Bosons with frustrated hopping on the Shastry–Sutherland lattice at filling 1/4

Each site of the infinite Shastry–Sutherland lattice (a square lattice with orthogonal diagonals in every second square) holds any number of bosons, n = b†b. A site has 4 square bonds and 1 diagonal bond.
H = Σ_square K_ij + 3 Σ_diagonal K_ij + Σ u_i, with K_ij = b_i†b_j + h.c. and u = 8n(n − 1).
Bound e, the lowest energy per site at mean density ⟨n⟩ = 1/4.

Bounds and percentage ranges are rounded outwards (lower ends down, upper ends up). Gaps and other percentages come from the printed numbers.

Anderson's bound writes H as a sum of overlapping cluster Hamiltonians h, each at least its lowest level. A chemical potential handles the density: replacing u by v = u + 7n shifts e by 1.75. Each h conserves N = Σ n, so small N can be diagonalized (levels at or near the minimum are rounded down, to certified floors). For the tail of large N, h is bounded by a sum of one-site floors, since ±K_ij ≤ n_i + n_j.
A square bond has h = K₁₂ + (1/7)(v₁ + v₂). On |0, 2⟩, |1, 1⟩, |2, 0⟩ it is [30/7, √2, 0; √2, 2, √2; 0, √2, 30/7]. For N = 0…2 the lowest levels are 0, −0.0001, 0.839. For whole n the floor is (8/7)n² − (8/7)n ≥ 0 on each end, so h ≥ 0 for all N.
A diagonal bond has 3 times the h of a square bond.
So e ≥ −1.75 + 2 × (−0.0001) + 1/2 × (−0.0003) ≥ −1.751.

For the star of bonds around a site, let h be 0.51u + 2.96n at the centre, plus the mean of 0.34u + 1.4n + 2K over its 4 square neighbours, plus 0.15u + 1.27n + 1.5K for its diagonal neighbour. For N = 0…6 the lowest levels are 0, −0.237, −0.237, −0.071, 0.262, 0.819, 1.758. For whole n the floor is 4.08n² − 4.62n ≥ 1.2n − 1.74 on the centre, 0.68n² − 0.83n ≥ 1.2n − 1.35 on each of 4 tips and 1.2n² − 1.43n ≥ 1.2n − 1.43 on one tip, so h ≥ 1.2N − 8.57, which is at least −0.17 from N = 7 on. The stars add up to H with u replaced by u + 5.63n, so e ≥ −1.4075 − 0.237 ≥ −1.645.

Trial states bound e from above. The best Gutzwiller product of one-site states that was found has probabilities P(0), P(1), … ≈ 0.753, 0.244, 0.003, <0.001, … with |⟨b⟩| = 0.47; its phases are optimized over a 12-site cell. From its unrounded amplitudes, on-site energy 0.05 and hopping −0.797 give e ≤ −0.747. Products of clusters of 2 sites, holding all the diagonal bonds, give −0.810. Those of 4 sites, holding 1/4 of the square bonds and all the diagonal bonds, give −0.816.

In the table, a cluster's bonds first have equal weights within a class, each with its share of its ends. Then each u, n and bond gets its own weight. The chemical potential is optimized for every entry. Sectors up to the listed N (lower for a row's smaller clusters) are certified one by one. A star's rim is the bonds among its tips. Gaps from the reweighted bounds to −0.816 are relative to T = 0.831, the size of the hopping energy in the cluster product.
clusters | sites | N ≤ | states in the largest sector | e ≥ (equal) | e ≥ (reweighted) | gap | seconds
bonds | 2, 2 | 24 | 25 | −1.751 | −1.751 | 113% | 0.2
pairs of adjacent bonds of one class + diagonal bonds | 3, 2 | 4 | 15 | −1.751 | −1.751 | 113% | 0.05
triangles | 3 | 4 | 15 | −1.051 | −0.917 | 12% | 0.04
4-rings + diagonal bonds | 4, 2 | 5 | 56 | −1.751 | −1.751 | 113% | 0.06
two triangles on one bond | 4 | 5 | 56 | −1.051 | −0.917 | 12% | 0.06
stars | 6 | 7 | 792 | −1.653 | −1.645 | 100% | 0.7
stars with their rims | 6 | 10 | 3003 | −1.078 | −0.909 | 11% | 14

Once averaged over the lattice's symmetries, a state has the same ⟨n⟩, ⟨u⟩ and ⟨K⟩ throughout each class, and reweighting exploits that. The optimum of the equally weighted stars with their rims has these uncertified averages:
part | averages | its best share of the class's u or K
α: 1 site of degree 5 | ⟨n⟩ = 0.02, ⟨u⟩ = 0.000 | 0.37
β: 2 sites of degree 2 | ⟨n⟩ = 0.17, ⟨u⟩ = 0.000 | 0.17
γ: 2 sites of degree 2 | ⟨n⟩ = 0.50, ⟨u⟩ = 0.002 | 0.09
δ: 1 site of degree 3 | ⟨n⟩ = 0.29, ⟨u⟩ = 0.000 | 0.37
2 square bonds α–β | ⟨K⟩ = 0.11 | 0.44
2 square bonds α–γ | ⟨K⟩ = −0.003 | 0.12
1 diagonal bond α–δ | ⟨K⟩ = −0.14 | 0.92
2 square bonds β–δ | ⟨K⟩ = −0.44 | 0.44
1 diagonal bond γ–γ | ⟨K⟩ = −1.00 | 0.08
After reweighting, ⟨u⟩ = 0.00002 to 0.003 on sites, ⟨K⟩ = −0.15 on square bonds and ⟨K⟩ = −0.40 on diagonal bonds. Leaving the weights of n, of u or of the bonds unoptimized gives −0.951, −0.910 or −0.931. With all weights free, also making equivalent sites agree on every P(n) up to n = 4 gives −0.908. Thus −0.908 ≤ e ≤ −0.816, and the Gutzwiller bound is too high by 8.3% to 20% of T.

With the hopping scaled by s, using reweighted stars with their rims:
s | e ≥ | Gutzwiller e ≤ | its largest |⟨b⟩|
1/4 | −0.227 | −0.175 | 0.44
1/2 | −0.454 | −0.359 | 0.45
3/4 | −0.681 | −0.550 | 0.46
5/4 | −1.137 (limited by the tail) | −0.948 | 0.47
3/2 | −1.365 (limited by the tail) | −1.153 | 0.48
2 | −1.825 (limited by the tail) | −1.573 | 0.48
As e is concave in s, the true hopping energy at s = 1 is at least (−1.825 + 0.816)/1 = −1.009 and at most (−0.816 + 0.227)/0.75 < −0.785.